Eight strictly correlated electrons in a dome-shaped dot with a super-Gaussian core

In the continuous plane, eight electrons have a density ρ that is the sum of a part ∝ exp(−r³), holding 1, and a part ∝ (1 − r²/36) for r < 6, holding 7. Pairs at distance d repel with w = 1/d. V is the least mean repulsion of any plan, a joint distribution of the 8 positions with density ρ.

Bounds on V are rounded outwards (lower ones down, upper ones up), and percentages come from the printed numbers unless stated otherwise.

A first bound uses only ∫r²ρ ≈ 1·0.659 + 7·12 ≈ 84.7. As Σ_{i<j} d² = 8Σ|r_i|² − |Σr_i|², the mean d² of the 28 pairs is at most (2/7)·84.7 = 24.2, and since w is falling and convex in d², V is at least 28 times w at that d²: V ≥ 5.69.

Upper bounds. The mean number N(r) within r is 1, 2, … at r = 0.902, 1.64, 2.36, 2.96, 3.53, 4.09, 4.73. Cut ρ into 1600 thin annuli of equal weight, deal them into 200 equally likely configurations, optimize each one's angles and rotate it at random. Placing electrons at N(r) = t, 1 + t, 2 + t, … for 0 < t < 1 gives V ≤ 7.2520, the zigzag t, 2 − t, 2 + t, 4 − t, 4 + t, … gives 7.1936, and annealing the deal gives 7.1896 (3 s).

Lower bounds. Suppose w ≥ g = u(r) + u(r′) + Σ_{l≤L} K_l(r, r′) cos lθ at all radii and mutual angles θ, where each kernel K_l is positive semidefinite. Summed over all pairs and self-pairs, its term is a sum of squared multipole moments, which average at least those of ρ (zero for l > 0). So V ≥ 7∫ρu + ½∬ρρK₀ − ½Σ∫ρK_l(r, r). A semidefinite program finds g in 18 radial splines, and interval arithmetic checks it everywhere, lowering it slightly where needed. Gaps to the best plan are relative to its repulsion:
L | unknowns | V ≥ | gap | time | g at r = r′ = 3
0 | 171 | 5.6291 | 22% | 4 s | 0.167
1 | 342 | 6.8100 | 5.3% | 6 s | 0.233 + 0.087 cos θ
2 | 513 | 7.1007 | 1.2% | 4 s | 0.270 + 0.140 cos θ + 0.037 cos 2θ
3 | 684 | 7.1737 | 0.22% | 6 s | 0.290 + 0.170 cos θ + 0.058 cos 2θ + 0.015 cos 3θ
4 | 855 | 7.1802 | 0.13% | 7 s | 0.298 + 0.181 cos θ + 0.067 cos 2θ + 0.021 cos 3θ + 0.004 cos 4θ
6 | 1197 | 7.1804 | 0.13% | 9 s | 0.298 + 0.182 cos θ + 0.067 cos 2θ + 0.021 cos 3θ + 0.004 cos 4θ
Terms of g under 0.0005 in size are left out.

So 7.1804 ≤ V ≤ 7.1896. What follows is uncertified. In the best plan, multipole fluctuations account for 7% of the unrounded gap (l = 0), 7% (l = 1), 10% (l = 2), 4% (l = 3) and 7% (l = 4). The rest is any other l, w − g on the plan's pairs, and discretization.

The bound's derivative approximates the Kantorovich potential v = δV/δρ; a trap −v would balance the repulsion. The last three columns are averages over the best plan, for an electron at r and for the count within r:
r | N(r) | ρ | v − v(5.5) | r² × outward force | distance to nearest neighbour | count's variance
0.37 | 0.20 | 0.46 | 1.73 | 0.03 | 1.9 | 0.16
0.66 | 0.60 | 0.39 | 1.64 | 0.14 | 1.8 | 0.24
1.1 | 1.31 | 0.21 | 1.47 | 0.50 | 1.8 | 0.21
1.7 | 2.08 | 0.12 | 1.22 | 1.23 | 1.9 | 0.27
2.3 | 2.91 | 0.11 | 0.972 | 2.12 | 2.4 | 0.09
2.7 | 3.55 | 0.099 | 0.814 | 2.80 | 2.5 | 0.36
3.2 | 4.42 | 0.089 | 0.631 | 3.67 | 2.7 | 0.42
3.6 | 5.13 | 0.079 | 0.496 | 4.27 | 3.0 | 0.38
4 | 5.84 | 0.069 | 0.372 | 4.75 | 3.3 | 0.18
4.5 | 6.66 | 0.054 | 0.233 | 5.26 | 3.5 | 0.54
5 | 7.35 | 0.038 | 0.110 | 5.72 | 3.7 | 0.49
5.5 | 7.82 | 0.020 | 0 | 6.10 | 3.9 | 0.21

How closely the rounded series for g follow w at r = r′ = 3 (rounded and not yet lowered, they can slightly exceed it):
θ | w | L = 1 | L = 2 | L = 4 | L = 6
15° | 1.277 | 0.317 | 0.437 | 0.548 | 0.549
30° | 0.644 | 0.308 | 0.410 | 0.486 | 0.487
45° | 0.436 | 0.295 | 0.369 | 0.407 | 0.408
60° | 0.333 | 0.277 | 0.322 | 0.332 | 0.333
75° | 0.274 | 0.256 | 0.274 | 0.274 | 0.274
90° | 0.236 | 0.233 | 0.233 | 0.235 | 0.235
105° | 0.210 | 0.210 | 0.202 | 0.210 | 0.210
120° | 0.192 | 0.190 | 0.182 | 0.193 | 0.193
150° | 0.173 | 0.158 | 0.167 | 0.173 | 0.172
180° | 0.167 | 0.146 | 0.167 | 0.167 | 0.166

Each program's dual is a relaxed pair distribution. In any plan 8 + 2⟨Σ_{i<j} cos lθ⟩ is a mean square, but these distributions need to keep it nonnegative only for l ≤ L:
l | L = 1 | L = 2 | L = 4 | L = 6 | plan
1 | 0.5 | 0.1 | 0.1 | 0.1 | 0.1
2 | −42 | 2.2 | 1.3 | 1.4 | 1.4
3 | 26 | −29 | 4 | 4 | 2.1
4 | 47 | 32 | 1.4 | 1.1 | 1.5
5 | −16 | 4 | 13 | 14 | 12
6 | −16 | 24 | 18 | 22 | 7

Some of the plan's configurations, as radii and angles from the outermost, with their repulsion before rounding:
5.2 at 0°, 5.0 at 178°, 4.0 at 92°, 2.8 at 304°, 2.7 at 235°, 1.9 at 36°, 1.7 at 145°, 0.26 at 286°: repulsion 7.09
4.9 at 0°, 4.9 at 74°, 3.4 at 249°, 3.3 at 186°, 2.4 at 124°, 2.3 at 311°, 1.4 at 38°, 0.46 at 217°: repulsion 7.22
5.6 at 0°, 4.2 at 166°, 3.7 at 92°, 3.2 at 299°, 2.9 at 229°, 2.0 at 31°, 1.2 at 139°, 0.60 at 294°: repulsion 7.18
4.4 at 0°, 4.3 at 177°, 4.1 at 69°, 3.5 at 241°, 2.5 at 304°, 2.2 at 124°, 1.1 at 28°, 0.72 at 214°: repulsion 7.26
4.2 at 0°, 4.2 at 177°, 4.0 at 111°, 3.8 at 294°, 2.4 at 234°, 2.3 at 54°, 0.93 at 148°, 0.84 at 325°: repulsion 7.28